A moment hierarchy for spins 1 on a 12-site fragment of the face-centred cubic lattice

All 12 sites have spin s = 1. H = Σ J Sᵢ·Sⱼ over 21 bonds:
J = 1 on 1–3, 1–4, 1–7, 1–8, 2–4, 2–8, 3–5, 3–7, 3–9, 4–5, 4–8, 5–6, 5–9, 6–9, 7–10, 7–11, 8–10, 9–11, 10–11, 10–12, 11–12
It has 531,441 states and 6 site symmetries. Enclose its ground-state energy E₀.

Bounds are rounded outwards (lower ones down, upper ones up). Gaps and percentages come from the printed bounds.

Luttinger–Tisza. As a matrix, J + diag(μ) ⪰ 0 for μ = 2.79 on {1,3,7}, 1.79 on {2,6,12} and 2.2 on {4,5,8,9,10,11}. Then H + ½Σ μSᵢ² is a sum of squares, and E₀ ≥ −½Σ μ s(s+1) = −½(3×2.79×2 + 3×1.79×2 + 6×2.2×2) ≥ −26.940. With s² instead, unentangled states have ⟨H⟩ ≥ −13.470.

Or split H into solvable pieces and their symmetry images, and add up the minima. S(A) sums the spins on the sites A:
  0.5 S₄·S(1,2,5) ≥ −0.5×1×(3 + 1) = −2 [6 images]
  0.5 S(1,3,7)² ≥ 0
  0.25 S(1,4,8)² ≥ 0; likewise S(3,5,9)² and S(7,10,11)²
  0.25 S(2,4,8)² ≥ 0; likewise S(5,6,9)² and S(10,11,12)²
Pairs in several pieces get their full J: 2×0.5 = 1 on 1–4, 2–4, 4–5, 4–8 (and pairs equivalent by symmetry). Subtract the squares' s(s+1) terms, 6×2 = 12. So E₀ ≥ −6×2 − 12 = −24. Luttinger–Tisza's optimum would make 0.5 S₄·S(1,2,5) ≈ −2.78, below its minimum.

From above, couple spins of sizes a and b to c (a ⊗ b → c), step by step. In a coupled state Sᵢ acts as gᵢS(A) (projection theorem), with g = 1 at first. Joining A to B adds the energy K times the product S(A)·S(B), where K = Σ J gᵢgⱼ over the bonds between them:
  Align S(1,2) to 2: g = 1/2.
  Align S(3,6) to 2: g = 1/2.
  Align S(7,12) to 2: g = 1/2.
  S(1,2) with S₈, 2 ⊗ 1 → 1: product (2 − 6 − 2)/2 = −3, K = 2×1×(1/2) = 1, energy −3; g scales by (6 − 3)/2 = 3/2 and −1/2.
  S(1,2,8) with S₅, 1 ⊗ 1 → 2: product (6 − 2 − 2)/2 = 1, K = 0, energy 0; g scales by 1/2 and 1/2.
  S(7,12) with S₁₀, 2 ⊗ 1 → 1: product (2 − 6 − 2)/2 = −3, K = 2×1×(1/2) = 1, energy −3; g scales by (6 − 3)/2 = 3/2 and −1/2.
  S(7,10,12) with S₉, 1 ⊗ 1 → 2: product (6 − 2 − 2)/2 = 1, K = 0, energy 0; g scales by 1/2 and 1/2.
  S(1,2,5,8) with S₄, 2 ⊗ 1 → 1: product (2 − 6 − 2)/2 = −3, K = 2×1×(3/8) + 1×(1/2) + 1×(−1/4) = 1, energy −3; g scales by (6 − 3)/2 = 3/2 and −1/2.
  S(1,2,4,5,8) with S(3,6), 1 ⊗ 2 → 1: product (2 − 2 − 6)/2 = −3, K = 1×(1/2)×(9/16) + 2×1×(1/2)×(3/4) = 33/32, energy −99/32; g scales by (2 − 3)/2 = −1/2 and 3/2.
  S(1…6,8) with S(7,9,10,12), 1 ⊗ 2 → 1: product (2 − 2 − 6)/2 = −3, K = 1×(−9/32)×(3/8) + 1×(3/8)×(3/4) + 2×1×(1/2)×(3/4) + 1×(−3/8)×(1/2) + 1×(−1/4)×(3/16) = 177/256, energy −531/256; g scales by (2 − 3)/2 = −1/2 and 3/2.
  S(1…10,12) with S₁₁, 1 ⊗ 1 → 0: product (0 − 2 − 2)/2 = −2, K = 2×1×(9/16) + 1×(3/4) + 1×(−3/8) = 1.5, energy −3.
So E₀ ≤ −4×3 − 99/32 − 531/256 = −4395/256, with S = 0.

Matrix-product states of spin 0 keeping 10, 30, 100 and 141 multiplets (1 s) certify E₀ ≤ −18.534, −18.605, −18.607 and −18.607. From below, minimize ⟨H⟩ over moments that obey ⟨O†O⟩ ≥ 0 for O in a growing span of operators, and two commutator conditions that any ground state meets. Quadratics are Sᵢ·Sⱼ, Sᵢ×Sⱼ and the symmetric traceless tensors SᵢᵃSⱼᵇ (also with i = j). Gaps are relative to the best trial energy, −18.607:
  the identity and the 12 spins, which is Luttinger–Tisza with the best μ (14 moments, <0.1 s): E₀ ≥ −26.825, gap 44%
  + quadratics on the 21 bonds (158 moments, <0.1 s): E₀ ≥ −19.379, gap 4.1%
  + quadratics on 48 pairs within distance 2 (359 moments, 0.3 s): E₀ ≥ −18.979, gap 2.0%
  + quadratics on all 66 pairs (408 moments, 0.5 s): E₀ ≥ −18.944, gap 1.8%
  + ⟨[H, Sᵢ·Sⱼ×Sₖ]⟩ = 0 (408 moments, 0.5 s): E₀ ≥ −18.926, gap 1.7%
  + ⟨[O†, [H, O]]⟩ ≥ 0 (408 moments, 2 s): E₀ ≥ −18.853, gap 1.3%
  + Sᵢ(Sⱼ·Sₖ) and Sᵢ·Sⱼ×Sₖ on connected sites (2194 moments, 9 s): E₀ ≥ −18.670, gap 0.34%
So −1.5559 ≤ E₀/12 ≤ −1.5505. Entanglement gains at least −13.47 + 18.607 = 5.137, and the enclosure's width, 0.063, is 1.2% of that.

The quadratics gain 7.881 in reaching −18.944. That bound falls to −19.606 (8% of the gain lost) without Sᵢ·Sⱼ, falls to −22.484 (45% of the gain lost) without Sᵢ×Sⱼ and falls to −18.950 (under 1% of the gain lost) without the tensors.

Uncertified mean ⟨Sᵢ·Sⱼ⟩ in the last relaxation (trial state in brackets), for 36 of the 66 pairs:
  distance 1: −0.675 (−0.659) on 3 pairs like 1–3, −1.160 (−1.170) on 6 pairs like 1–4, −1.294 (−1.298) on 6 pairs like 2–4, −1.248 (−1.244) on 3 pairs like 4–5, 0.606 (0.637) on 3 pairs like 4–8
  distance 2: 0.961 (0.967) on 3 pairs like 1–2, 0.687 (0.686) on 6 pairs like 1–5
  distance 3: −0.475 (−0.483) on 6 pairs like 1–6
The pieces' gap of 29% arises as the trial state's unrounded correlations give 0.5 S₄·S(1,2,5) ≈ −1.86 against −2, 0.5 S(1,3,7)² ≈ 1.0 against 0, 0.25 S(1,4,8)² ≈ 0.65 against 0 and 0.25 S(2,4,8)² ≈ 0.52 against 0.

With ⟨H⟩ at most the trial energy, quadratics and commutators certify that in any ground state ⟨Sᵢ·Sⱼ⟩, averaged over the 3 pairs like 4–8, is in [0.11, 0.801], out of [−2, 1]. Likewise S(S+1) ≤ 1.5, so the total spin is 0.